Sharing out the kinetic energy in H₆⁵⁺ as a piece of the face-centred cubic lattice

Nuclei 1–6, each of charge 1, are fixed at (0,1,1), (1,1,0), (2,0,0), (2,2,0), (3,1,0) and (4,1,1), in units of 0.6/√2. An electron in ℝ³, at distances r₁, …, r₆ from them, has H = −½Δ − 1/r₁ − … − 1/r₆ in atomic units. How well do fragments of fewer than 6 nuclei bound its ground energy E from below?

Bounds are rounded outwards (lower ones down, upper ones up). Gaps, and the percentages of them closed, come from the printed bounds.

The point group C₂v makes the sites within {1,6}, {2,5} and {3,4} equivalent. The distances are
site | to 1 | to 2 | to 3 | to 4 | to 5 | to 6
1 | 0 | 0.6 | 1.04 | 1.04 | 1.34 | 1.70
2 | 0.6 | 0 | 0.6 | 0.6 | 0.849 | 1.34
3 | 1.04 | 0.6 | 0 | 0.849 | 0.6 | 1.04

If H is an average of Hamiltonians with charges on fewer sites, E is at least the average of their ground energies, since H's ground state is a trial state for each of these fragments. If each fragment's weight is shared among its images under C₂v, it's enough to match the total charges 2 on {1,6}, 2 on {2,5} and 2 on {3,4}. Single atoms do best with charge 6 each and the weights 1/3, 1/3 and 1/3, which gives E ≥ −18. For more sites, a search with linear programs picks weights, and charges in steps of 0.5. Beyond pairs it skips some sets of sites, favouring the most spread out. Pairs are certified in spheroidal coordinates, larger fragments by Birman–Schwinger.

With nearest-neighbour pairs:
−½Δ − 4/r₁ − 2/r₂ (sites 0.6 apart) ≥ −11.490, weight 1/2
−½Δ − 2/r₂ − 4/r₃ (sites 0.6 apart) ≥ −11.490, weight 1/2
The charges add up: (1/2)(4) = 2 on {1,6}; (1/2)(2) + (1/2)(2) = 2 on {2,5}; (1/2)(4) = 2 on {3,4}. So E ≥ −(1/2)(11.490) − (1/2)(11.490) ≥ −11.490.

With all pairs:
−½Δ − 3/r₁ − 3/r₅ (sites 1.34 apart) ≥ −7.145, weight 2/3
−½Δ − 3/r₃ − 3/r₄ (sites 0.849 apart) ≥ −8.868, weight 1/3
The charges add up: (2/3)(3) = 2 on {1,6}; (2/3)(3) = 2 on {2,5}; (1/3)(6) = 2 on {3,4}. So E ≥ −(2/3)(7.145) − (1/3)(8.868) ≥ −7.720.

With triples:
−½Δ − 2/r₁ − 1.5/r₂ − 2.5/r₅ (sites 0.6, 1.34, 0.849 apart) ≥ −7.159, weight 1/2
−½Δ − 2/r₁ − 2/r₃ − 2/r₄ (sites 1.04, 1.04, 0.849 apart) ≥ −7.012, weight 1/2
The charges add up: (1/2)(2) + (1/2)(2) = 2 on {1,6}; (1/2)(4) = 2 on {2,5}; (1/2)(4) = 2 on {3,4}. So E ≥ −(1/2)(7.159) − (1/2)(7.012) ≥ −7.086.

With quadruples:
−½Δ − 1/r₁ − 1.5/r₂ − 0.5/r₃ − 2/r₅ (sites 0.6, 1.04, 1.34, 0.6, 0.849, 0.6 apart) ≥ −5.772, weight 2/5
−½Δ − 2/r₁ − 2/r₃ − 2/r₄ − 2/r₆ (sites 1.04, 1.04, 1.70, 0.849, 1.04, 1.04 apart) ≥ −8.970, weight 2/5
−½Δ − 1.5/r₂ − 0.5/r₃ − 0.5/r₄ − 1.5/r₅ (sites 0.6, 0.6, 0.849, 0.849, 0.6, 0.6 apart) ≥ −4.572, weight 1/5
The charges add up: (2/5)(1) + (2/5)(4) = 2 on {1,6}; (2/5)(3.5) + (1/5)(3) = 2 on {2,5}; (2/5)(0.5) + (2/5)(4) + (1/5)(1) = 2 on {3,4}. So E ≥ −(2/5)(5.772) − (2/5)(8.970) − (1/5)(4.572) ≥ −6.812.

All 6 nuclei together, with 12 Sturmian shells each, give −6.6447 ≤ E ≤ −6.6419 in 2.2 s. Gaps are measured from −6.6419.
fragments | site sets tried | lower | gap/(−E) | previous gap closed | added time
atoms | 3 | −18 | 171% | – | –
nearest-neighbour pairs | 2 | −11.490 | 73% | 57% | 0.3 s
all pairs | 7 | −7.720 | 16% | 78% | 0.4 s
triples | 7 | −7.086 | 6.7% | 59% | 11 s
quadruples | 7 | −6.812 | 2.6% | 62% | 25 s

By weight, the chosen pairs are 1.18 apart, against 0.923 over all 15 pairs. Searching again without one pair and its equivalents takes −7.720 to −8.315 for {3,4} and −8.071 for {1,5}. The pair bound lets each fragment choose its own state, with these uncertified moments:
state | ⟨−½Δ⟩ | ⟨1/r⟩ at 1,6 | ⟨1/r⟩ at 2,5 | ⟨1/r⟩ at 3,4
{1,5}, charges 3, 3 | 3.94 | 1.85 | 1.85 | –
{3,4}, charges 3, 3 | 4.65 | – | – | 2.25
all 6 | 2.4 | 1.11 | 1.74 | 1.69
On average they pay 4.18 of kinetic energy for 11.9 of attraction, where the real state pays 2.4 for 9.0.